Where are the electrons of Hf²¹⁺?

Hf²¹⁺ (antimony-like hafnium) has 51 electrons and a fixed nucleus, with H = Σᵢ(−½∇ᵢ² − 72/rᵢ) + W (continuum, nonrelativistic, atomic units), where W sums 1/rᵢⱼ over 1275 pairs. Let n count the electrons within R of the nucleus. Bound ⟨n⟩ in an exact ground state, of energy E, for R = 0.028, 0.099, 0.29, 0.62 and 0.82 bohr.

Bounds are rounded outwards (lower ones down, upper ones up). The gap and percentages come from the printed numbers.

The Hartree–Fock determinant [Kr] 4d¹⁰ 4f⁵ ⁶H° gives E ≤ −14148. So for any number t, a lower bound L on H + tn gives, in the ground state, t⟨n⟩ ≥ L − E ≥ L + 14148. Smearing the 51 electrons to Gaussians of width s lowers their repulsion, and their difference from a screening charge (charges q shaped like exp(−r²/a²)) has a positive Coulomb energy. Dropping that square gives Onsager's inequality W ≥ Σᵢu(rᵢ) − D, with u(r) = maxₛ[Σq erf(r/√(a² + s²))/r − 1/(√(2π)s)] and D = ΣΣqq′/√(π(a² + a′²)). That leaves independent electrons, whose lowest levels we add up. At t = 0, (q, a) = (1.6, 0.02), (5.9, 0.058), (16, 0.15), (27.2, 0.41) gives D ≤ 4399.86 (the unrounded sum of self-energies near 51.1, 239, 681, 720 and cross terms near 174, 191, 120, 662, 437, 1125). At a few radii, with one term for each Gaussian and the smeared electron's self-energy last, adding the terms as rounded:

r | best s | u(r) | screened charge 72 − ru
0.01 | 0.014 | 70 + 111 + 120 + 75 − 28 = 348 | 68.5
0.02 | 0.016 | 58 + 107 + 119 + 75 − 25 = 334 | 65.3
0.05 | 0.026 | 31.0 + 86.6 + 114.5 + 74.3 − 15.3 = 291.1 | 57.4
0.1 | 0.040 | 16.0 + 56.4 + 102.0 + 73.1 − 10.0 = 237.5 | 48.3
0.2 | 0.067 | 8.0 + 29.5 + 73.2 + 68.5 − 6.0 = 173.2 | 37.4
0.5 | 0.15 | 3.20 + 11.80 + 31.97 + 48.67 − 2.66 = 92.98 | 25.5
1 | 0.37 | 1.60 + 5.90 + 15.99 + 26.92 − 1.08 = 49.33 | 22.7

Lower bounds on the filled levels of −½∇² − 72/r + u are 1s² −2260.29, 2s² −393.05, 2p⁶ −378.85, 3s² −108.26, 3p⁶ −101.47, 3d¹⁰ −88.44, 4s² −38.80, 4p⁶ −35.86, 4d¹⁰ −30.40, 4f⁵ −23.23, so E ≥ −10002.43 − 4399.86 ≥ −14403. That gap, 255 or 1.8% of the upper bound's size, gets divided by t, so t can't be small, while a large t distorts the atom.

The term tn is a barrier of radius R for t > 0, which bounds the count from below, and a well for t < 0, which bounds it from above. The screening is refitted each time. The table has the best t tried from a round series, and, if that gives information, a smaller and a larger one.

R | t | L | count
0.028 | 500 | −13452 | ≥ 1.3
0.028 | 1000 | −12593 | ≥ 1.5
0.028 | 2000 | −11198 | ≥ 1.4
0.028 | −500 | −15452 | ≤ 2.7
0.028 | −1000 | −16617 | ≤ 2.5
0.028 | −2000 | −19442 | ≤ 2.7
0.099 | 100 | −13438 | ≥ 7.1
0.099 | 200 | −12564 | ≥ 7.9
0.099 | 500 | −10674 | ≥ 6.9
0.099 | −100 | −15467 | ≤ 13.2
0.099 | −200 | −16652 | ≤ 12.6
0.099 | −500 | −21059 | ≤ 13.9
0.29 | 30 | −13574 | ≥ 19.1
0.29 | 70 | −12553 | ≥ 22.7
0.29 | 150 | −11136 | ≥ 20.0
0.29 | −20 | −14985 | ≤ 41.9
0.29 | −50 | −15918 | ≤ 35.4
0.29 | −100 | −17784 | ≤ 36.4
0.62 | 15 | −13742 | ≥ 27.0
0.62 | 30 | −13177 | ≥ 32.3
0.62 | 70 | −11963 | ≥ 31.2
0.62 | −700 | −49922 | ≤ 51.2 (no information)
0.82 | 15 | −13680 | ≥ 31.2
0.82 | 30 | −13050 | ≥ 36.6
0.82 | 70 | −11820 | ≥ 33.2
0.82 | −700 | −50073 | ≤ 51.4 (no information)

For the barrier of height 1000 and radius 0.028, (q, a) = (1.4, 0.022), (5.8, 0.063), (16.3, 0.15), (27.5, 0.42) gives D ≤ 4297.57 and, per electron, the lower bounds 1s² −1575.71, 2p⁶ −350.81, 2s² −340.53, 3s² −97.55, 3p⁶ −94.90, 3d¹⁰ −89.61, 4s² −35.79, 4p⁶ −33.94, 4d¹⁰ −30.51, 4f⁵ −23.30, so H + tn ≥ −8294.76 − 4297.57 ≥ −12593. Hence ⟨n⟩ ≥ (−12593 + 14148)/1000 ≥ 1.5.

For the well of depth 1000 and radius 0.028, (q, a) = (2, 0.019), (5.3, 0.051), (16.2, 0.14), (27.5, 0.41) gives D ≤ 4625.74 and, per electron, the lower bounds 1s² −3035.84, 2p⁶ −432.71, 2s² −424.52, 3s² −113.86, 3p⁶ −112.48, 3d¹⁰ −85.42, 4s² −39.99, 4p⁶ −38.45, 4d¹⁰ −29.44, 4f⁵ −22.48, so H + tn ≥ −11991.26 − 4625.74 ≥ −16617. Hence ⟨n⟩ ≤ (−16617 + 14148)/(−1000) ≤ 2.5.

Taking the best rows, and that the count lies between 0 and 51:

R | subshells with ⟨r⟩ < R | determinant's count | certified count | enclosed charge 72 − ⟨n⟩
0.028 | 1s | 2.0 | 1.5 to 2.5 | 69.5 to 70.5
0.099 | 1s 2s 2p | 10.0 | 7.9 to 12.6 | 59.4 to 64.1
0.29 | 1s 2s 2p 3s 3p 3d | 28.1 | 22.7 to 35.4 | 36.6 to 49.3
0.62 | 1s 2s 2p 3s 3p 3d 4s 4p 4d 4f | 46.0 | 32.3 to 51.0 | 21.0 to 39.7
0.82 | 1s 2s 2p 3s 3p 3d 4s 4p 4d 4f | 50.0 | 36.6 to 51.0 | 21.0 to 35.4

The intervals span 50%, 47%, 45%, 41% and 29% of the determinant's counts. On average at most 14.4 electrons lie beyond 0.82 bohr.